Consistent marginals for the spin-(½, 1) Heisenberg chain with three-site exchange

Each cell n ∈ ℤ has spins aₙ and bₙ of lengths ½ and 1 (ħ = 1), and

H = Σₙ [aₙ·bₙ + bₙ·aₙ₊₁ + 0.5 {aₙ·bₙ, bₙ·aₙ₊₁}],

where braces are an anticommutator. Bound the ground-state energy per cell, e, by requiring a cluster's density matrix to look translation invariant.

Gaps and percentages come from the printed, rounded numbers, unless stated otherwise.

On the consecutive sites a₁, b₁, a₂, b₂, a₃, b₃ (written a₁…b₃), sharing each term equally among its copies gives

K = (1/3) (a₁·b₁ + a₂·b₂ + a₃·b₃) + (1/2) (b₁·a₂ + b₂·a₃) + (1/4) ({a₁·b₁, b₁·a₂} + {a₂·b₂, b₂·a₃}),

whose translates add up to H. The lowest sectors of K begin at −1.253 for total spin ½ (13 multiplets), −1.248 for 3/2 (17) and −1.239 for 5/2 (12). So e ≥ −1.253 (bounds are verified and rounded outwards). Averaged over translations, the true state has the same reduced density matrix (marginal) on a₁…b₂ and a₂…b₃, and minimizing ⟨K⟩ under that condition raises the bound to −1.143. To see what matters, each row below requires one more operator to have the same mean on all its copies in the cluster. Each was picked for its gain and simplicity, from up to 13 tried at that step.

operator | copies' means in the previous optimal density matrix | e ≥ | part of the full gain so far | lost if only this row is dropped (from unrounded values)
aₙ·bₙ | −0.12, −0.10, −0.66 | −1.164 | 81% | 33%
{aₙ·bₙ, bₙ·aₙ₊₁} (anticommutator) | −0.36, −0.001 | −1.156 | 88% | 12%
{aₙ·bₙ, bₙ·bₙ₊₁} (anticommutator) | −0.45, 0.59 | −1.153 | 91% | 5%
{bₙ·bₙ₊₁, bₙ₊₁·aₙ₊₁} (anticommutator) | −0.80, −1.31 | −1.149 | 95% | 3%
aₙ·bₙ₊₁ | −0.11, −0.21 | −1.148 | 95% | 3%
bₙ·bₙ₊₁ | 0.06, 0.17 | −1.147 | 96% | 2%
{aₙ·bₙ₊₁, bₙ₊₁·aₙ₊₁} (anticommutator) | 0.273, 0.204 | −1.146 | 97% | 1%

The multipliers of these conditions add terms that cancel between translates. Rounded, they give the certificate

K′ = 0.33 a₁·b₁ + 0.58 a₂·b₂ + 0.09 a₃·b₃ + 0.5 b₁·a₂ + 0.5 b₂·a₃ + 0.18 {a₁·b₁, b₁·a₂} + 0.32 {a₂·b₂, b₂·a₃} − 0.05 {a₁·b₁, b₁·b₂} + 0.05 {a₂·b₂, b₂·b₃} + 0.02 {b₁·b₂, b₂·a₂} − 0.02 {b₂·b₃, b₃·a₃} + 0.07 a₁·b₂ − 0.07 a₂·b₃ − 0.03 b₁·b₂ + 0.03 b₂·b₃ + 0.03 {a₁·b₂, b₂·a₂} − 0.03 {a₂·b₃, b₃·a₃}.

The lowest sectors of K′ begin at −1.148 for total spin ½, −1.145 for 3/2 and −1.143 for 5/2. So e ≥ −1.148. The last row's −1.146 uses the multipliers before rounding, and the full −1.143 uses all the conditions, in separate certificates.

Matrix-product states of bond dimension χ give e ≤ −1.066 (χ = 2), −1.092 (χ = 4), −1.096 (χ = 8) and −1.097 (χ = 16 to 32). The best product state found has −0.750, so the correlation energy is about 0.347. The table's three lower bounds impose no condition, equal means for the terms of H, and equal marginals. The gap from the third to −1.097 is given relative to the correlation energy.

best cluster tried of each length | states | no condition | terms of H | marginals | gap | time
a₁b₁a₂ | 12 | −1.25 | −1.25 | −1.25 | 44% | 0.02 s
a₁…b₂ | 36 | −1.308 | −1.25 | −1.25 | 44% | 0.03 s
a₁…a₃ | 72 | −1.198 | −1.167 | −1.167 | 20% | 0.05 s
a₁…b₃ | 216 | −1.253 | −1.156 | −1.143 | 13% | 0.08 s
a₁…a₄ | 432 | −1.169 | −1.134 | −1.125 | 8.1% | 0.1 s
a₁…b₄ | 1296 | −1.212 | −1.128 | −1.119 | 6.3% | 0.3 s
a₁…a₅ | 2592 | −1.153 | −1.120 | −1.112 | 4.3% | 1 s

Hence −1.112 ≤ e ≤ −1.097. The lower bound comes from the marginals on a₁…a₅, by a separate certificate that is not printed. On a₁…a₅, operators outside H close 35% of the gap left at −1.120.

uncertified mean | optimum on 6 spins | on 9 | trial state
aₙ·bₙ | −0.524 | −0.550 | −0.564
bₙ·aₙ₊₁ | −0.522 | −0.550 | −0.564
{aₙ·bₙ, bₙ·aₙ₊₁} | −0.194 | −0.024 | 0.062
{aₙ·bₙ, bₙ·bₙ₊₁} | 0.369 | −0.476 | −0.617
{bₙ·bₙ₊₁, bₙ₊₁·aₙ₊₁} | −0.357 | −1.133 | −1.211
aₙ·bₙ₊₁ | −0.114 | −0.183 | −0.217
bₙ·bₙ₊₁ | −0.126 | 0.550 | 0.645
{aₙ·bₙ₊₁, bₙ₊₁·aₙ₊₁} | 0.122 | 0.367 | 0.393

The optimum has entropy 2.28 bits on a₁…b₃ but 3.23 on a₁…b₂, a drop that no translation-invariant state can have. On a₁…a₅ the drop is 0.15 bits.

With coefficient g on O = {aₙ·bₙ, bₙ·aₙ₊₁}, equal marginals within a₁…b₄ and freshly optimized trial states with χ ≤ 16 give:

g | e ≥ | e ≤ | product state | gap | ⟨O⟩ at the optimum | in the trial state
0.25 | −1.2406 | −1.2365 | −0.8750 | 1.1% | 0.775 | 0.795
0.5 | −1.119 | −1.097 | −0.750 | 6.3% | −0.118 | 0.063
0.75 | −1.197 | −1.150 | −0.633 | 9.1% | −0.370 | −0.355
1 | −1.297 | −1.251 | −0.601 | 7.1% | −0.425 | −0.450
1.5 | −1.535 | −1.507 | −0.750 | 3.7% | −0.550 | −0.561